Diffusion coefficient of a generalized exclusion process with up to 2 particles a site

Each site of an infinite chain holds 0 to 2 particles. Strings of adjacent sites change at these rates:
10 ⇌ 01: 3 both ways
11 ⇌ 02: 4 both ways
20 ⇌ 11: 4 both ways
21 ⇌ 12: 4 both ways
In equilibrium the sites are independent, and 0, 1, 2 have probabilities 1/7, 2/7, 4/7. Particles are conserved, so there is no gap: if nothing else is conserved, hydrodynamics predicts that a wave of small wave number k relaxes at the rate Dk². Bound the Green–Kubo coefficient D.

Bounds are rounded outwards (lower ones down, upper ones up). Percentages come from the printed bounds, and the one after “at least” is rounded down.

The density is 10/7, and the particle number's variance per site is χ = 26/49. By the Varadhan–Spohn formula, Dχ is the infimum of ΣPc(d + δG)². The sum is over the forward moves, of probability P, rate c and particle displacement d, and δG is the change in any weighted count G of local patterns. G = 0 gives Dχ ≤ (2/49)(3) + (4/49)(4) + (4/49)(4) + (8/49)(4) = 10/7, so D ≤ 35/13.

Upper bounds. Let N count a pattern, with * for any site. Scaling one count optimally removes b²/A, where b = ΣPc·d·δG and A = ΣPc·δG². For G = N(12) − N(21), the flux Pc splits by (d, δG) as (1, −1): 576/2401, (1, 0): 2070/2401, (1, 1): 656/2401, (1, 2): 128/2401. The distinct gains from a pattern of up to 3 sites that contains no 0, alone or less its mirror image:
G | b | A | D ≤
N(12) | 24/343 | 1768/2401 | 2.680
N(112) | 48/2401 | 0.6837 | 2.692
N(122) | 96/2401 | 0.4861 | 2.687
N(12) − N(21) | 48/343 | 1744/2401 | 2.642
N(112) − N(211) | 96/2401 | 0.3316 | 2.684
N(122) − N(221) | 192/2401 | 0.5456 | 2.671
Together, N(12) − N(21) and N(122) − N(221) have A = [[1744/2401,5184/16807], [5184/16807,64192/117649]] and b = (48/343, 192/2401). The weights −A⁻¹b = (−0.172, −0.0495) remove b·A⁻¹b, and give D ≤ 2.640.

Lower bounds. Take other reversible rates a, of either sign, on the same moves, such that forward minus backward rates in a window equal h(window less its last site) − h(window less its first). Then ΣPa·δG = 0 for every G, and Cauchy–Schwarz gives Dχ ≥ (ΣPad)²/Σ(Pa²/c).
With each rule padded to 2 sites, take a = 1 for 10→01, 4 for 11→02, 4 for 20→11, 3 for 21→12. Then h = [1] + 4[2], where brackets test a pattern. So Dχ ≥ (58/49)²/(152/147), and D ≥ 2.553.
With each rule padded to 4 sites, take a = 8 for 0100→0010, 10 for 0101→0011, 7 for 0102→0012, 10 for 1100→1010, 12 for 1101→1011, 9 for 1102→1012, 7 for 2100→2010, 9 for 2101→2011, 6 for 2102→2012, 15 for 0110→0020, 16 for 0111→0021, 18 for 0112→0022, 14 for 1110→1020, 15 for 1111→1021, 17 for 1112→1022, 12 for 2110→2020, 13 for 2111→2021, 15 for 2112→2022, 15 for 0200→0110, 14 for 0201→0111, 12 for 0202→0112, 16 for 1200→1110, 15 for 1201→1111, 13 for 1202→1112, 18 for 2200→2110, 17 for 2201→2111, 15 for 2202→2112, 9 for 0210→0120, 12 for 0211→0121, 11 for 0212→0122, 12 for 1210→1120, 15 for 1211→1121, 14 for 1212→1122, 11 for 2210→2120, 14 for 2211→2121, 13 for 2212→2122. Then h = 8[*1*] + 2[*11] − [*12] + 15[*2*] + [*21] + 3[*22] − 2[1*1] + [1*2] + 2[11*] − 2[111] − 6[112] + [12*] + 4[121] − 2[122] + [2*1] + 3[2*2] − [21*] − 6[211] − 4[212] + 3[22*] − 2[221] − 6[222]. So Dχ ≥ (240/49)²/(17.19), and D ≥ 2.630.

Optimizing over all patterns, or all such rates, within a window:
sites | independent choices of a | D ≥ | D ≤ | seconds
2 | 2 | 2.553 | 2.6415 | <0.01
3 | 2 | 2.553 | 2.6390 | 0.01
4 | 8 | 2.6317 | 2.63866 | 0.09
5 | 16 | 2.6331 | 2.63861 | 0.9
6 | 54 | 2.63779 | – | 0.6

So 2.63779 ≤ D ≤ 2.63861, a width of 0.031% of the upper bound. The uncorrelated estimate G = 0 is too high by at least 2.0%. With the same rates at other densities (a on 5 sites, G on 4):
density | bound from G = 0 | D ≥ | D ≤
26/103 | 2.567 | 2.541 | 2.543
14/19 | 2.460 | 2.394 | 2.400
78/43 | 3.197 | 3.177 | 3.179
666/343 | 3.635 | 3.631 | 3.632